8 repelling beads joined by 11 springs

Classical beads a to h move in a plane. Each of the springs ab, ah, bc, bg, cd, cg, ch, de, dg, ef, fg has the energy r²/2, and each of the 28 pairs of beads adds 1/r³, r being their distance. Springs can cross. Enclose the lowest energy E₀.

Bounds are rounded outwards (lower ones down, upper ones up), the best c down, and energies in other dimensions up. Gaps come from the printed bounds.

For any w > 0, 1/r³ ≥ m(w) − wr²/2 with m = (5/2)(w/3)^(3/5), and equality at w = 3/r⁵. Giving each pair a weight w leaves Σ m(w) plus a quadratic form in the positions, with the matrix Ω = L − L(w), where L is the springs' graph Laplacian and L(w) that of the weights. So Ω ⪰ 0 proves E₀ ≥ Σ m(w).

Equal weights. The degrees are 2, 3, 4, 3, 2, 2, 4, 2, and det(λ − L) = λ(λ − 2)(λ² − 8λ + 14)(λ⁴ − 12λ³ + 48λ² − 72λ + 30). Its lowest nonzero root, 0.66559, must cover the eigenvalue 8w of L(w), so w = 0.08319 (rounded down) and E₀ ≥ 8.14.

Paths. There are 11, 11, 5, 1 pairs at graph distances D = 1, 2, 3, 4. Try w = c/D⁵. By Cauchy–Schwarz a pair's r² is at most D times the sum of r² along a shortest path, so it loads each spring there by c/D⁴, shared equally among such paths. The loads, divided by c, are
ch fg: 1 + 3/16 + (7/3)/81 + (1/4)/256 = 1.2173
bg cd: 1 + (5/2)/16 + 2/81 + (1/2)/256 = 1.1829
ab de: 1 + 2/16 + (5/3)/81 + (3/4)/256 = 1.1485
cg: 1 + 2/16 + 1/81 = 1.1373
bc dg: 1 + (3/2)/16 + (2/3)/81 + (1/4)/256 = 1.103
ah ef: 1 + 1/16 + (1/3)/81 + (1/4)/256 = 1.0676
Loads up to 1 keep Ω ⪰ 0, so c ≈ 0.8215. The unrounded c gives m ≈ 1.1493, 0.1437, 0.0426, 0.0180 and E₀ ≥ 14.45. Testing Ω directly allows c = 0.8641, for 14.89.

Free weights. E is convex in the Gram matrix of the beads, so its minimum in 7 dimensions is easy to find, and its unrounded distances give the best w, here rounded down.
pairs | D | r | w | m
ab de | 1 | 1.308 | 0.783 | 1.11667
ah ef | 1 | 1.290 | 0.84 | 1.16476
bc dg | 1 | 1.291 | 0.836 | 1.16142
bg cd | 1 | 1.303 | 0.8 | 1.13115
cg | 1 | 1.277 | 0.884 | 1.20099
ch fg | 1 | 1.331 | 0.719 | 1.06097
ac eg | 2 | 1.884 | 0.126 | 0.37316
ag ce | 2 | 2.532 | 0.0288 | 0.15392
bd | 2 | 2.258 | 0.0511 | 0.21713
bf dh | 2 | 2.554 | 0.0275 | 0.14972
bh df | 2 | 1.806 | 0.156 | 0.42417
cf gh | 2 | 2.507 | 0.0303 | 0.15868
ad be | 3 | 3.160 | 0.00952 | 0.07922
af eh | 3 | 3.837 | 0.0036 | 0.04420
fh | 3 | 3.805 | 0.00376 | 0.04537
ae | 4 | 4.277 | 0.00209 | 0.03190
Ω has the diagonal 0.207, 0.337, 0.576, 0.337, 0.207, 0.22, 0.576, 0.22, and exact elimination finds only the positive pivots 0.207, 0.109, 0.490, 0.230, 0.009, 0.04, 0.0009. So E₀ ≥ 15.5314. Weights of 14 digits (<0.01 s) give 15.538458, and with the best of 150 descents in 2D,
15.538458 ≤ E₀ ≤ 15.538459.

Relative to the upper bound, the gap is 48% with equal weights, 7.0% with paths, 4.2% with the best c and under 0.0001% with free weights. The relaxed optimum spans 2 dimensions (numerically), with Σx² = 16.5, 3.27 along its principal axes. In 1D the best found is 30.121.